Free energy of the Ising antiferromagnet in a field on the hyperkagome lattice

The infinite hyperkagome lattice has sites A to F in each cell (x,y,z). The bonds are A–B(1,0,0), A–C, A–D, A–F(0,0,−1), B–C, B–E, B–F(−1,0,−1), C–D, C–E, D–E(0,−1,0), D–F, E–F(0,1,0) and their translates, where a bare letter means cell 0. Each site has a spin + or −, and δᵢⱼ is 1 for equal spins and 0 otherwise, while uᵢ is 1 for + and 0 for −. The Boltzmann weight has a factor (2/3)^δᵢⱼ for each bond and (5/2)^uᵢ for each site. Up to a shift of the energy's zero, that is H = −ΣJσᵢσⱼ − hΣσᵢ with βJ = −0.203 and βh = 0.458. Z sums these weights on a box of N sites with free boundaries. Bound p = lim (ln Z)/N, which is −βf per site.

Bounds are rounded outwards (lower ones down, upper ones up). Gaps and percentages come from the printed numbers.

Give the states +, − independent probabilities (5/8, 3/8) on every site. By Gibbs–Bogoliubov, p is at least any state's entropy plus its mean log weight, here 0.6616 + (17/16) ln(2/3) + (5/8) ln(5/2), so p ≥ 0.8034.

Order the sites by z, then y, then x, then letter, and write the weight as a product of one factor W per site, which depends on that site and on a few earlier ones, its shield. Summing over the last site turns its W into a number R(shield), and so on backwards, so each site multiplies Z by between min R and max R. Moving a positive factor from some sites in one W to their translates in another leaves p unchanged, and can make R more even. Each site is numbered 0, and its shield 1, 2, … is the first k of its list, but always includes those before the semicolon, with which it interacts.
A: F(0,0,−1); E(0,−1,0), A(−1,0,0), F(−1,0,−1), E(1,−1,0), F(1,0,−1), F(0,1,−1), F(1,1,−1), F(−1,1,−1), F(−1,0,0)
B: A(−1,0,0), F(−1,0,−1); A, E(0,−1,0), F(0,1,−1), F(−1,1,−1), E(−1,0,0), F(−1,0,0), F(0,2,−1), F(1,1,−1)
C: B, A; E(0,−1,0), F(0,1,−1), F(−1,1,−1), F(−1,0,0), E(−1,0,0), F(0,2,−1), F(1,1,−1), E(1,−1,0)
D: C, A, E(0,−1,0); F(−1,0,0), F(−1,−1,0), E(1,−1,0), F(0,−1,0), F(1,−1,0), F(1,0,−1), F(−2,0,0)
E: C, B; F(0,1,−1), F(−1,1,−1), E(−1,0,0), F(0,2,−1), F(−1,0,0), F(1,1,−1), F(−1,2,−1), F(1,2,−1)
F: D, E(0,−1,0); F(−1,0,0), F(−1,−1,0), E(1,−1,0), F(0,−1,0), E, F(1,−1,0), F(1,0,−1), F(−2,0,0)

With nothing moved, only the sites that interact with site 0 matter.
A: W = (2/3)^δ₀₁ · (5/2)^u₀, so R(+) = 5/3 + 1 = 8/3, R(−) = 5/2 + 2/3 = 19/6.
B: W = (2/3)^(δ₀₁ + δ₀₂) · (5/2)^u₀, so R(++) = 10/9 + 1 = 19/9, R(+−) = R(−+) = 5/3 + 2/3 = 7/3, R(−−) = 5/2 + 4/9 = 53/18.
C: W = (2/3)^(δ₀₁ + δ₀₂) · (5/2)^u₀, so R(++) = 10/9 + 1 = 19/9, R(+−) = R(−+) = 5/3 + 2/3 = 7/3, R(−−) = 5/2 + 4/9 = 53/18.
D: W = (2/3)^(δ₀₁ + δ₀₂ + δ₀₃) · (5/2)^u₀, so R(+++) = 20/27 + 1 = 47/27, R(++−) = R(+−+) = R(−++) = 10/9 + 2/3 = 16/9, R(+−−) = R(−+−) = R(−−+) = 5/3 + 4/9 = 19/9, R(−−−) = 5/2 + 8/27 = 151/54.
E: W = (2/3)^(δ₀₁ + δ₀₂) · (5/2)^u₀, so R(++) = 10/9 + 1 = 19/9, R(+−) = R(−+) = 5/3 + 2/3 = 7/3, R(−−) = 5/2 + 4/9 = 53/18.
F: W = (2/3)^(δ₀₁ + δ₀₂) · (5/2)^u₀, so R(++) = 10/9 + 1 = 19/9, R(+−) = R(−+) = 5/3 + 2/3 = 7/3, R(−−) = 5/2 + 4/9 = 53/18.
Hence 8/3 × 19/9 × 19/9 × 47/27 × 19/9 × 19/9 ≤ e^(6p) ≤ 19/6 × 53/18 × 53/18 × 151/54 × 53/18 × 53/18, and 0.753 ≤ p ≤ 1.084.

At k = 1, move factors from 1 of B to 0 of A; 2 of B to 0 of F; 2 of C to 0 of A; 2 of D to 0 of A; 1 of D to 0 of C; 3 of D to 0 of E; 2 of E to 0 of B; 1 of E to 0 of C; 1 of F to 0 of D and 2 of F to 0 of E.
A: W = (2/3)^δ₀₁ · (5/2)^u₀ · (6/7)^u₀ · (5/6)^u₀ · (7/8)^u₀, so R(+) = 25/24 + 1 = 49/24, R(−) = 25/16 + 2/3 = 107/48.
B: W = (2/3)^(δ₀₁ + δ₀₂) · (5/2)^u₀ · (7/6)^(u₁ + u₂) · (7/8)^u₀, so R(++) = 1.323 + 1.361 = 2.684, R(+−) = R(−+) = 1.701 + 0.778 = 2.479, R(−−) = 2.188 + 0.444 = 2.632.
C: W = (2/3)^(δ₀₁ + δ₀₂) · (5/2)^u₀ · (6/5)^u₂ · (7/8)^(2u₀), so R(++) = 1.021 + 1.200 = 2.221, R(+−) = 1.276 + 0.667 = 1.943, R(−+) = 1.531 + 0.800 = 2.331, R(−−) = 1.9141 + 0.4444 ≈ 2.359.
D: W = (2/3)^(δ₀₁ + δ₀₂ + δ₀₃) · (5/2)^u₀ · (8/7)^(u₁ + u₂ + u₃) · (6/7)^u₀, so R(+++) = 0.94775 + 1.49271 ≈ 2.440, R(++−) = R(+−+) = R(−++) = 1.244 + 0.871 = 2.115, R(+−−) = R(−+−) = R(−−+) = 1.633 + 0.508 = 2.141, R(−−−) = 2.143 + 0.296 = 2.439.
E: W = (2/3)^(δ₀₁ + δ₀₂) · (5/2)^u₀ · (7/8)^(u₀ − u₁ − u₂) · (6/7)^u₀, so R(++) = 160/147 + 64/49 = 352/147, R(+−) = R(−+) = 10/7 + 16/21 = 46/21, R(−−) = 15/8 + 4/9 = 167/72.
F: W = (2/3)^(δ₀₁ + δ₀₂) · (5/2)^u₀ · (6/7)^(u₀ − u₁ − u₂), so R(++) = 35/27 + 49/36 = 287/108, R(+−) = R(−+) = 5/3 + 7/9 = 22/9, R(−−) = 15/7 + 4/9 = 163/63.
Hence, rounding outwards, 49/24 × 2.479 × 1.942 × 2.114 × 46/21 × 22/9 ≤ e^(6p) ≤ 107/48 × 2.685 × 2.359 × 2.441 × 352/147 × 287/108, and 0.785 ≤ p ≤ 0.899.

Next, arbitrary moved factors are optimized for each side separately, the lower one by a local search. The upper bound is then the Markov entropy decomposition, which replaces the entropy per site by that of a site given its shield. Gaps are relative to Δ = p − 0.7458, the gain over uniformly random states, which is 0.0891 at the midpoint of the best bounds.
k | shield states | p ≥ | p ≤ | gap/Δ | time
1 | 26 | 0.826 | 0.842 | 18% | 0.2 s
2 | 28 | 0.828 | 0.842 | 16% | 0.2 s
3 | 48 | 0.8335 | 0.8360 | 2.8% | 0.3 s
4 | 96 | 0.83467 | 0.83509 | 0.47% | 0.3 s
6 | 384 | 0.834851 | 0.834900 | 0.055% | 0.6 s
8 | 1,536 | 0.834869 | 0.834883 | 0.016% | 3 s
10 | 6,144 | 0.8348735 | 0.8348773 | 0.0043% | 40 s

The Bethe approximation, 0.8391, lies 4.7% of Δ above the best upper bound. At k = 6, the upper bound is 1.084 with nothing moved, 0.8776 with one-site factors, 0.835262 with pairs, 0.834902 with triples and 0.834900 with four-site factors, as with all factors.

The local distribution that attains the k = 10 upper bound has, uncertified, ⟨δᵢⱼ⟩ = 0.455 and ⟨uᵢ⟩ = 0.617, against 0.531 and 0.625 in the product state. With the weight (5/2)^(uᵢ) changed to w^(uᵢ), w = 500/201 gives p ≤ 0.8318036 and w = 201/80 gives p ≤ 0.8379540. As p is convex in ln w, with slope ⟨uᵢ⟩, chords to p ≥ 0.8348735 prove 0.6155 ≤ ⟨uᵢ⟩ ≤ 0.6177, averaged over sites.